Li₂He⁷⁺ as a scalene triangle: a lower bound from the local energy, built term by term

An electron moves around these fixed nuclei, with positions (x, y, z) in bohr:
  1: charge 2 at (−0.9, −0.5, 0)
  2: charge 3 at (0.6, −0.4, 0)
  3: charge 3 at (−0.3, 0.5, 0)
E is the ground-state energy. In atomic units, without the constant repulsion between the nuclei, H = −∇²/2 + V, where V is the sum over the nuclei of −(charge)/(distance from the nucleus). Write Δ for ∇².
A variational calculation with many Gaussians gives E ≈ −8.999 (computed). The task is to prove a lower bound without a basis set.

Terms that are alike share a coefficient, and are written as sums:
  Σ_A is over nucleus 1
  Σ_B is over nucleus 2
  Σ_C is over nucleus 3
  Σ_K is over the pair (1, 3), 1.2 apart
  Σ_L is over the pair (2, 3), 1.3 apart
  Σ_M is over the pair (1, 2), 1.5 apart
  Σ_T is over the triple (1, 2, 3)
Inside a sum, a, b and d are the electron's distances from the first, second and third nucleus. So |∇a| = 1 and Δa = 2/a, and c = ∇a·∇b is the cosine of the angle between the directions to the two nuclei. Also r² = x² + y² + z².

The local energy of φ = exp(−S) is
  W = Hφ/φ = V + ΔS/2 − |∇S|²/2.
For any state ψ, integration by parts gives ⟨ψ|H − W|ψ⟩ = ∫|∇ψ − ψ∇φ/φ|²/2 ≥ 0, so E ≥ inf W (Barta's inequality). Here S must be finite inside the region. It may have cusps, but no kink across a surface, which would add a delta function to W. W is concave in the coefficients of S, so optimizing them is a convex problem with one constraint for each configuration, and only a few constraints are active. Adding a multiple of f to S changes W at the rate Δf/2 − ∇S·∇f. It can raise the best bound by at most its coefficient times the sum of these rates, weighted by the active constraints' Lagrange multipliers. Limits are for ε → 0⁺. Where W diverges, the constraint is that its leading coefficient is not negative, and the rates are those of that coefficient. The rates use the printed coefficients. Multipliers and optimized values are only computed. The multipliers add up to 1, apart from those where W diverges, and negligible ones are left out. “Proved” means that W ≥ the bound was verified for all configurations by interval arithmetic on boxes, with 1/r as a coordinate far away, and with each pole bounded through its coefficient. Proved bounds are rounded down, and the gaps and their percentages come from the bounds and E as printed.

Start with S = α Σ_A(a) + β Σ_B(a) + γ Σ_C(a), a product of orbitals on all the nuclei. W's poles at the nuclei must not be negative, so α ≥ 2, β ≥ 3 and γ ≥ 3. But far away all the ∇a are parallel, so |∇S|² tends to at least 64, and the best bound is only −32. S needs each cusp only near its own nucleus.

Each new term comes from a scan of simple ones, with additive constants sized from the variational calculation. Every candidate in turn is added, with all the coefficients roughly optimized, and one is picked by how close its bound comes to the computed E, with a penalty for a long formula. The other candidates shown are sampled afterwards, favouring those that gain, but leaving out any that beat it or nearly tie. Pairs of the candidates shown are tried too, though some may be skipped. A pair is kept only if it looks clearly better than those tried that include the term picked and have no tiny coefficient. The search also tries dropping a term that it added earlier. These tries are reported only when they are adopted.

Round 1. About 290 candidates are tried for a term δf, including these:
  f = ln(0.5 Σ_A(exp(−2.5a)) + Σ_B(exp(−2.5a)) + Σ_C(exp(−2.5a))).
  f = Σ_K(ab/(a + b)), Δf = Σ_K(2a/(b(a + b)) + 2b/(a(a + b)) + 2c/(a + b) − 2a(2 + c)/(a + b)² − 2b(2 + c)/(a + b)² + 4ab(1 + c)/(a + b)³).
  f = Σ_K(a/(1 + b)), Δf = Σ_K(2/(a(1 + b)) − 2a/(b(1 + b)²) − 2c/(1 + b)² + 2a/(1 + b)³).
  f = ln(Σ_A(exp(−1.5a)) + 0.7 Σ_B(exp(−1.5a)) + Σ_C(exp(−1.5a))).
  f = Σ_T(1/(a + b + d)).
  f = Σ_B(ln(1 + a)), Δf = Σ_B(2/(a(1 + a)) − 1/(1 + a)²).
With all the coefficients optimized again:
  f | best δ | bound
  ln(0.5 Σ_A(exp(−2.5a)) + Σ_B(exp(−2.5a)) + Σ_C(exp(−2.5a))) | −1.2 | −9.5
  Σ_K(ab/(a + b)) | 2.5 | −20.7
  Σ_K(a/(1 + b)) | −3.7 | −22.4
  ln(Σ_A(exp(−1.5a)) + 0.7 Σ_B(exp(−1.5a)) + Σ_C(exp(−1.5a))) | −2.9 | −9.8
  Σ_T(1/(a + b + d)) | −2.9 | −28.2
  Σ_B(ln(1 + a)) | 0.47 | −29.4
Keep ln(0.5 Σ_A(exp(−2.5a)) + Σ_B(exp(−2.5a)) + Σ_C(exp(−2.5a))), so that S = α Σ_A(a) + β Σ_B(a) + γ Σ_C(a) + δ ln(0.5 Σ_A(exp(−2.5a)) + Σ_B(exp(−2.5a)) + Σ_C(exp(−2.5a))).
With δ = −1.16, γ = 0.35, β = 0.3 and α = 0.18, E ≥ −9.53 is proved, which leaves a gap of 0.53 to the computed E.

Round 2. About 280 candidates are tried for a term ηf, including these:
  f = y/(0.5 + r²), Δf = 8r²y/(0.5 + r²)³ − 10y/(0.5 + r²)².
  f = ln(1.5 Σ_A(exp(−6a)) + Σ_B(exp(−6a)) + Σ_C(exp(−6a))).
  f = ln(Σ_A(exp(−6a)) + Σ_B(exp(−6a)) + 0.5 Σ_C(exp(−6a))).
  f = ln(0.7 Σ_A(exp(−3a)) + Σ_B(exp(−3a)) + Σ_C(exp(−3a))).
With all the coefficients optimized again:
  f | best η | bound
  y/(0.5 + r²) | 0.088 | −9.46
  ln(1.5 Σ_A(exp(−6a)) + Σ_B(exp(−6a)) + Σ_C(exp(−6a))) | 0.044 | −9.42
  ln(Σ_A(exp(−6a)) + Σ_B(exp(−6a)) + 0.5 Σ_C(exp(−6a))) | 0.036 | −9.39
  ln(0.7 Σ_A(exp(−3a)) + Σ_B(exp(−3a)) + Σ_C(exp(−3a))) | 0.82 | −9.34
Keep ln(0.7 Σ_A(exp(−3a)) + Σ_B(exp(−3a)) + Σ_C(exp(−3a))), so that S = α Σ_A(a) + β Σ_B(a) + γ Σ_C(a) + δ ln(0.5 Σ_A(exp(−2.5a)) + Σ_B(exp(−2.5a)) + Σ_C(exp(−2.5a))) + η ln(0.7 Σ_A(exp(−3a)) + Σ_B(exp(−3a)) + Σ_C(exp(−3a))).
With η = 0.8, δ = −2.18, γ = 0.27, β = 0.19 and α = 0.15, E ≥ −9.36 is proved, which leaves a gap of 0.36.
At the optimum, the active constraints are:
  (1) (−0.23, 0.21, 0.4), 0.50 from nucleus 3: multiplier 0.45
  (2) (−0.4, −0.27, 0.26), 0.61 from nucleus 1: multiplier 0.26
  (3) (−0.28, 0.7, 0), 0.20 from nucleus 3: multiplier 0.25
  (4) (0.71, −0.45, 0), 0.12 from nucleus 2: multiplier 0.04

Round 3. About 280 candidates are tried for a term ζf, including these:
  f = Σ_L(ab/(0.5 + a + b)), Δf = Σ_L(2a/(b(0.5 + a + b)) + 2b/(a(0.5 + a + b)) + 2c/(0.5 + a + b) − 2a(2 + c)/(0.5 + a + b)² − 2b(2 + c)/(0.5 + a + b)² + 4ab(1 + c)/(0.5 + a + b)³).
  f = y/√(0.05 + r²), Δf = 3r²y/((0.05 + r²)²√(0.05 + r²)) − 5y/((0.05 + r²)√(0.05 + r²)).
  f = ln(Σ_A(exp(−1.5a)) + Σ_B(exp(−1.5a)) + 5 Σ_C(exp(−1.5a))).
  f = ln(Σ_A(exp(−2.5a)) + Σ_B(exp(−2.5a)) + 2 Σ_C(exp(−2.5a))).
  f = Σ_L(ab/(1 + a + b)), Δf = Σ_L(2a/(b(1 + a + b)) + 2b/(a(1 + a + b)) + 2c/(1 + a + b) − 2a(2 + c)/(1 + a + b)² − 2b(2 + c)/(1 + a + b)² + 4ab(1 + c)/(1 + a + b)³).
With all the coefficients optimized again:
  f | rates at (1), (2), (3), (4) | weighted sum | best ζ | bound
  Σ_L(ab/(0.5 + a + b)) | −0.37, −0.18, 0.63, 2.8 | 0.056 | no gain (meaning under about 1% of what is left to gain)
  y/√(0.05 + r²) | 0.78, 2.4, −2.6, 0.47 | 0.34 | 0.014 | −9.34
  ln(Σ_A(exp(−1.5a)) + Σ_B(exp(−1.5a)) + 5 Σ_C(exp(−1.5a))) | 0.67, 0.26, −1.8, −1.8 | −0.15 | −0.70 | −9.29
  ln(Σ_A(exp(−2.5a)) + Σ_B(exp(−2.5a)) + 2 Σ_C(exp(−2.5a))) | 1.6, 0.70, −3.1, −9.8 | −0.27 | −0.64 | −9.25
  Σ_L(ab/(1 + a + b)) | −0.28, −0.13, 0.57, 2.3 | 0.075 | 0.65 | −9.32
Keep ln(Σ_A(exp(−2.5a)) + Σ_B(exp(−2.5a)) + 2 Σ_C(exp(−2.5a))), so that S = α Σ_A(a) + β Σ_B(a) + γ Σ_C(a) + δ ln(0.5 Σ_A(exp(−2.5a)) + Σ_B(exp(−2.5a)) + Σ_C(exp(−2.5a))) + η ln(0.7 Σ_A(exp(−3a)) + Σ_B(exp(−3a)) + Σ_C(exp(−3a))) + ζ ln(Σ_A(exp(−2.5a)) + Σ_B(exp(−2.5a)) + 2 Σ_C(exp(−2.5a))).
With ζ = −0.6, η = 0.96, δ = −1.81, γ = 0.16, β = 0.174 and α = 0.13, E ≥ −9.26 is proved, which leaves a gap of 0.26.
At the optimum, the active constraints are:
  (1) (−0.42, −0.21, 0.3), 0.64 from nucleus 1: multiplier 0.37
  (2) (−0.28, 0.16, 0.41), 0.53 from nucleus 3: multiplier 0.21
  (3) (−0.36, 0.7, 0), 0.21 from nucleus 3: multiplier 0.19
  (4) (0.67, −0.06, 0), 0.35 from nucleus 2: multiplier 0.17
  (5) (0.75, −0.39, 0), 0.15 from nucleus 2: multiplier 0.06

Round 4. About 270 candidates are tried for a term κf, including these:
  f = Σ_A(1/(0.05 + a²)), Δf = Σ_A(8a²/(0.05 + a²)³ − 6/(0.05 + a²)²).
  f = Σ_M(1/(a² + b²)), Δf = Σ_M(−12/(a² + b²)² + 8a²/(a² + b²)³ + 8b²/(a² + b²)³ + 16abc/(a² + b²)³).
  f = Σ_L(a/(a + b)), Δf = Σ_L(2/(a(a + b)) − 2(2 + c)/(a + b)² − 2a/(b(a + b)²) + 4a(1 + c)/(a + b)³).
  f = Σ_A(ln(1 + a)), Δf = Σ_A(2/(a(1 + a)) − 1/(1 + a)²).
  f = Σ_T(abd/(a + b + d)³).
  f = Σ_L(ln(a + b)), Δf = Σ_L(2/(a(a + b)) + 2/(b(a + b)) − 2(1 + c)/(a + b)²).
With all the coefficients optimized again:
  f | rates at (1), (2), (3), (4), (5) | weighted sum | best κ | bound
  Σ_A(1/(0.05 + a²)) | 1.7, 1.2, 2.5, 1.0, 1.6 | 1.6 | 0.0088 | −9.241
  Σ_M(1/(a² + b²)) | −1.10, −0.0715, 1.07, 0.886, 1.49 | 0.021 | no gain
  Σ_L(a/(a + b)) | 0.23, 0.40, −0.34, −0.066, 1.4 | 0.18 | 0.075 | −9.241
  Σ_A(ln(1 + a)) | 0.873, 0.255, −0.920, −0.585, −1.16 | 0.033 | no gain
  Σ_T(abd/(a + b + d)³) | −0.050, −0.074, 0.011, −0.024, 0.12 | −0.029 | −0.94 | −9.229
  Σ_L(ln(a + b)) | −0.29, −0.42, −1.4, 0.50, 0.034 | −0.37 | −0.21 | −9.185
Keep Σ_L(ln(a + b)), so that S = α Σ_A(a) + β Σ_B(a) + γ Σ_C(a) + δ ln(0.5 Σ_A(exp(−2.5a)) + Σ_B(exp(−2.5a)) + Σ_C(exp(−2.5a))) + η ln(0.7 Σ_A(exp(−3a)) + Σ_B(exp(−3a)) + Σ_C(exp(−3a))) + ζ ln(Σ_A(exp(−2.5a)) + Σ_B(exp(−2.5a)) + 2 Σ_C(exp(−2.5a))) + κ Σ_L(ln(a + b)).
With κ = −0.2, ζ = −0.5, η = 0.9, δ = −1.83, γ = 0.3, β = 0.313 and α = 0.148, E ≥ −9.191 is proved, which leaves a gap of 0.19.
At the optimum, the active constraints are:
  (1) (−0.47, −0.2, 0.5), 0.72 from nucleus 1: multiplier 0.46
  (2) (−0.39, 0.76, 0), 0.28 from nucleus 3: multiplier 0.26
  (3) (0.44, −0.12, 0), 0.32 from nucleus 2: multiplier 0.14
  (4) (−0.11, 0.18, 0), 0.37 from nucleus 3: multiplier 0.09
  (5) (−0.26, 0.12, 0.43), 0.58 from nucleus 3: multiplier 0.05
  (6) (0.6 + ε, −0.4, 0), on nucleus 2: εW → β − 2.37δ − 2.91η − 2.26ζ + 0.786κ − 3 (to three digits), multiplier 0.39

Round 5. About 260 candidates are tried for a term νf, including these:
  f = Σ_A(ln(0.1 + a)), Δf = Σ_A(2/(a(0.1 + a)) − 1/(0.1 + a)²).
  f = x²/(0.2 + r²)², Δf = 2/(0.2 + r²)² − 28x²/(0.2 + r²)³ + 24r²x²/(0.2 + r²)⁴.
  f = y/(0.2 + r²), Δf = 8r²y/(0.2 + r²)³ − 10y/(0.2 + r²)².
  f = Σ_M((a − b)³), Δf = Σ_M(−6a²/b + 30a + 6b²/a − 30b − 12ac + 12bc).
  f = Σ_K(ln(0.5 + (a − b)²)), Δf = Σ_K(4(a − b)/(a(0.5 + (a − b)²)) − 4(a − b)/(b(0.5 + (a − b)²)) + 4(1 − c)/(0.5 + (a − b)²) + 8(a − b)²(c − 1)/(0.5 + (a − b)²)²).
  f = Σ_M(b/(0.5 + a)), Δf = Σ_M(2/(b(0.5 + a)) − 2b/(a(0.5 + a)²) − 2c/(0.5 + a)² + 2b/(0.5 + a)³).
  f = y/(0.05 + r²), Δf = 8r²y/(0.05 + r²)³ − 10y/(0.05 + r²)².
With all the coefficients optimized again:
  f | rates at (1), (2), (3), (4), (5), (6) | weighted sum | best ν | bound
  Σ_A(ln(0.1 + a)) | 0.088, −1.6, 0.13, 0.63, 0.18, 0 | −0.29 | −0.057 | −9.175
  x²/(0.2 + r²)² | 1.3, 1.6, −19, 9.3, 2.0, 0 | −0.71 | no gain
  y/(0.2 + r²) | 0.97, 0.025, −1.3, −9.3, 1.4, 0 | −0.50 | no gain
  Σ_M((a − b)³) | −2.6, −0.48, 4.3, 0.81, −0.64, −6.8 | −3.3 | −0.011 | −9.156
  Σ_K(ln(0.5 + (a − b)²)) | 2.7, −2.8, −1.6, 0.36, 3.0, 0 | 0.47 | 0.024 | −9.180
  Σ_M(b/(0.5 + a)) | −0.10, −0.45, 0.91, 1.6, 0.25, 0.50 | 0.32 | 0.11 | −9.162
  y/(0.05 + r²) | 0.62, 1.6, −1.9, −62, 3.0, 0 | −5.0 | no gain
Keep Σ_M((a − b)³), so that S = α Σ_A(a) + β Σ_B(a) + γ Σ_C(a) + δ ln(0.5 Σ_A(exp(−2.5a)) + Σ_B(exp(−2.5a)) + Σ_C(exp(−2.5a))) + η ln(0.7 Σ_A(exp(−3a)) + Σ_B(exp(−3a)) + Σ_C(exp(−3a))) + ζ ln(Σ_A(exp(−2.5a)) + Σ_B(exp(−2.5a)) + 2 Σ_C(exp(−2.5a))) + κ Σ_L(ln(a + b)) + ν Σ_M((a − b)³).
With ν = −0.011, κ = −0.2, ζ = −0.5, η = 0.9, δ = −1.796, γ = 0.384, β = 0.315 and α = 0.14, E ≥ −9.161 is proved, which leaves a gap of 0.16.

So far, S = 0.14 Σ_A(a) + 0.315 Σ_B(a) + 0.384 Σ_C(a) − 1.796 ln(0.5 Σ_A(exp(−2.5a)) + Σ_B(exp(−2.5a)) + Σ_C(exp(−2.5a))) + 0.9 ln(0.7 Σ_A(exp(−3a)) + Σ_B(exp(−3a)) + Σ_C(exp(−3a))) − 0.5 ln(Σ_A(exp(−2.5a)) + Σ_B(exp(−2.5a)) + 2 Σ_C(exp(−2.5a))) − 0.2 Σ_L(ln(a + b)) − 0.011 Σ_M((a − b)³)
gives E ≥ −9.161. The gap is 1.8% of the binding energy, −E.

The search went further. Those steps are left out, as each gained little or was not proved, but they did lead to a better bound. The best one proved is E ≥ −9.138, which leaves a gap of 0.14, and comes from
  S = 0.195 Σ_A(a) + 0.32 Σ_B(a) + 0.381 Σ_C(a) − 1.892 ln(0.5 Σ_A(exp(−2.5a)) + Σ_B(exp(−2.5a)) + Σ_C(exp(−2.5a))) + 0.97 ln(0.7 Σ_A(exp(−3a)) + Σ_B(exp(−3a)) + Σ_C(exp(−3a))) − 0.51 ln(Σ_A(exp(−2.5a)) + Σ_B(exp(−2.5a)) + 2 Σ_C(exp(−2.5a))) − 0.2 Σ_L(ln(a + b)) − 0.01 Σ_M((a − b)³) − 0.09 Σ_K(ln(a + b)).